Ground-state phase diagram of the Ising model on the Kekulé-distorted honeycomb lattice

The infinite Kekulé-distorted honeycomb lattice has sites (0,−2), (2,−2), (−2,0), (2,0), (−2,2), (0,2), repeated with periods (7,0) and (0,7), with metric R² = x² + xy + y². Each site has a spin σ = ±1, and H = Σ J σᵢσⱼ, counting each pair once, with couplings labelled by symmetry class.

class | R² | example | pairs per site
1 | 4 | (2,0) to (0,2) | 1
2 | 9 | (2,0) to (5,0) | 1/2
3 | 12 | (−2,0) to (0,2) | 1
4 | 16 | (−2,0) to (2,0) | 1/2

Bound the ground-state energy per site, E₀, for all real J₁, J₂, J₃ and J₄.

With spatial averages C = ⟨σᵢσⱼ⟩, the energy per site is E = J₁C₁ + (1/2)J₂C₂ + J₃C₃ + (1/2)J₄C₄. An inequality that holds in every state of a small cluster can be averaged over all the cluster's symmetry images. That makes it a linear constraint on these moments in any configuration, periodic or not. Below, a, b, c, … are the values on a cluster's sites, in order, and brackets give the classes of their pairs.

On the triangle a (2,0), b (−2,2), c (0,2) [ac, bc in class 1; ab in 3], ⟨(a+b−c)²⟩ = 3 − 4C₁ + 2C₃ ≥ 1, as the sum is odd, so L₁ = 1 − 2C₁ + C₃ ≥ 0.
On the right triangle a (−2,0), b (2,0), c (0,2) [bc in 1; ac in 3; ab in 4], (a+b−c)² ≥ 1 gives L₂ = 1 − C₁ − C₃ + C₄ ≥ 0.
On (2,−2), (−2,0), (0,2) [all pairs in class 3], (a+b+c)² ≥ 1 gives L₃ = 1 + 3C₃ ≥ 0.
On the sites of L₂, (b+c−a)² ≥ 1 gives L₄ = 1 + C₁ − C₃ − C₄ ≥ 0.
On the sites of L₁, (a+b+c)² ≥ 1 gives L₅ = 1 + 2C₁ + C₃ ≥ 0.
On a (0,−2), b (−2,0), c (2,0), d (−2,2), e (0,2) [ab, bd, ce, de in 1; ac, ad, be, cd in 3; ae, bc in 4], ⟨(a−b+c+d−e)²⟩ = 5 − 8C₁ + 8C₃ − 4C₄ ≥ 1, so L₆ = 1 − 2C₁ + 2C₃ − C₄ ≥ 0.
On the sites of L₆, ⟨(a+b+c+d+e)²⟩ = 5 + 8C₁ + 8C₃ + 4C₄ ≥ 1, so L₇ = 1 + 2C₁ + 2C₃ + C₄ ≥ 0.
On a (5,2), b (5,0), c (2,0), d (0,2), e (0,5), f (2,5) [ab, cd, ef in 1; bc, de, fa in 2], one of a = b, b ≠ c, c = d, d ≠ e, e = f, f ≠ a must fail. Their failure rates obey 3(1 − C₁)/2 + 3(1 + C₂)/2 ≥ 1, or L₈ = 4 − 3C₁ + 3C₂ ≥ 0.
On a (5,2), b (2,5), c (0,5), d (0,2), e (2,0), f (5,0) [bc, de, fa in 1; ab, cd, ef in 2], one of a = b, b ≠ c, c = d, d ≠ e, e = f, f ≠ a must fail. Their failure rates obey 3(1 − C₂)/2 + 3(1 + C₁)/2 ≥ 1, or L₉ = 4 + 3C₁ − 3C₂ ≥ 0.

These, with the obvious 1 + C₂ ≥ 0 and 1 − C₂ ≥ 0, enclose a polytope with 16 vertices. As E is linear, its least value at a vertex bounds E₀ from below.

vertex | k with Lₖ = 0 | C₁ | C₂ | C₃ | C₄ | E
I | 1, 2, 4, 6 | 1 | 1 | 1 | 1 | (2J₁ + J₂ + 2J₃ + J₄)/2
II | 1, 2, 3, 7, 8 | 1/3 | −1 | −1/3 | −1 | (2J₁ − 3J₂ − 2J₃ − 3J₄)/6
III | 3, 4, 5, 6, 9 | −1/3 | 1 | −1/3 | 1 | (3J₂ + 3J₄ − 2J₁ − 2J₃)/6
IV | 2, 4, 5, 7 | −1 | −1 | 1 | −1 | (2J₃ − 2J₁ − J₂ − J₄)/2
V | 1, 2, 4, 6, 8 | 1 | −1/3 | 1 | 1 | (6J₁ − J₂ + 6J₃ + 3J₄)/6
VI | 1, 3, 6 | 1/3 | 1 | −1/3 | −1/3 | (2J₁ + 3J₂ − 2J₃ − J₄)/6
VII | 1, 3, 6, 8 | 1/3 | −1 | −1/3 | −1/3 | (2J₁ − 3J₂ − 2J₃ − J₄)/6
VIII | 3, 5, 7, 9 | −1/3 | 1 | −1/3 | 1/3 | (3J₂ + J₄ − 2J₁ − 2J₃)/6
IX | 3, 5, 7 | −1/3 | −1 | −1/3 | 1/3 | (J₄ − 2J₁ − 3J₂ − 2J₃)/6
X | 2, 4, 5, 7, 9 | −1 | 1/3 | 1 | −1 | (J₂ + 6J₃ − 6J₁ − 3J₄)/6
XI | 2, 4, 8 | 1/3 | −1 | 1 | 1/3 | (2J₁ − 3J₂ + 6J₃ + J₄)/6
XII | 2, 4, 9 | −1/3 | 1 | 1 | −1/3 | (3J₂ + 6J₃ − 2J₁ − J₄)/6
XIII | 1, 2, 3, 7 | 1/3 | 1 | −1/3 | −1 | (2J₁ + 3J₂ − 2J₃ − 3J₄)/6
XIV | 4, 6, 8 | 1/3 | −1 | 1/3 | 1 | (2J₁ − 3J₂ + 2J₃ + 3J₄)/6
XV | 2, 7, 9 | −1/3 | 1 | 1/3 | −1 | (3J₂ + 2J₃ − 2J₁ − 3J₄)/6
XVI | 3, 4, 5, 6 | −1/3 | −1 | −1/3 | 1 | (3J₄ − 2J₁ − 3J₂ − 2J₃)/6

Periodic structures realize these:
I: σ = +1 everywhere.
II: σ = −1 only where 2x − y ≡ 1, 4, 5 mod 7 (6-site cell).
III: σ = +1 only where x ≡ 0 mod 7 (6-site cell).
IV: σ = −1 only where x − y ≡ 2, 3 mod 7 (6-site cell).
V: σ = −1 only where y ≡ 0 mod 2 (12-site cell).
VI: σ = −1 only where y ≡ 0, 9, 12 mod 14 (12-site cell).
VII: σ = −1 only where 2x − y ≡ 1, 2, 3, 8, 10, 12 mod 14 (12-site cell).
VIII: σ = −1 only where 2x − y ≡ 1, 2, 5, 6, 8, 13 mod 14 (12-site cell).
IX: σ = −1 only where 2x − y ≡ 1, 2, 3, 4, 12, 13 mod 14 (12-site cell).
X: σ = −1 only where 2x + y ≡ 2, 5, 10, 11 mod 14 (12-site cell).
XI: σ = −1 only where x − y ≡ 2, 4, 12, 17, 18, 19 mod 21 (18-site cell).
XII: σ = −1 only where x − y ≡ 0 mod 3 (18-site cell).
XIII: σ = −1 only at (2,0), (5,0), (−2,2), (0,2), (5,2), (7,2), (−5,5), (0,5), (2,5), (7,5), (2,7), (5,7), with periods (14,0), (0,14) (24-site cell).
XIV: σ = −1 only at (−2,−5), (7,−5), (0,−2), (2,−2), (−2,0), (2,0), (−2,2), (0,2), (2,5), (7,5), (−5,7), (5,7), with periods (14,0), (0,14) (24-site cell).
XV: σ = −1 only at (−2,−5), (−5,−2), (2,0), (5,0), (−2,2), (0,2), (7,2), (−5,5), (0,5), (7,5), (2,7), (5,7), with periods (14,0), (0,14) (24-site cell).
XVI: σ = −1 only at (−2,−5), (5,−5), (0,−2), (7,−2), (−2,0), (2,0), (0,2), (7,2), (−5,5), (2,5), (−2,7), (2,7), with periods (14,0), (0,14) (24-site cell).

As all 16 are realized, the bound is always exact. A realized vertex is a ground state wherever no adjacent vertex (in brackets) is lower, for example:
XIV: 2J₁ + J₂ + 2J₃ ≥ 0 (V), J₃ + J₄ ≤ 0 (VII), 2J₃ ≥ J₄ (XI), J₁ + J₃ ≤ 0 (XVI).
XV: J₄ ≥ J₃ (VIII), 2J₃ ≥ 2J₁ + J₂ (X), 2J₃ + J₄ ≥ 0 (XII), J₁ ≥ J₃ (XIII).
XVI: J₂ ≥ 0 (III), 4J₃ ≥ 2J₁ + 3J₄ (IV), J₁ ≥ J₄ (VII), J₄ ≤ 0 (IX), J₁ + J₃ ≥ 0 (XIV).

The last table starts from the box in which each moment has its own range, and admits the Lₖ by cluster size. It counts the region's vertices and those that a structure realizes. The searches whose results were kept took 0.2 s.

inequalities | vertices | realized | relative volume
none | 16 | 2 | 5.96
up to 3 sites | 12 | 6 | 1.33
up to 5 sites | 12 | 10 | 1.03
up to 6 sites | 16 | 16 | 1.00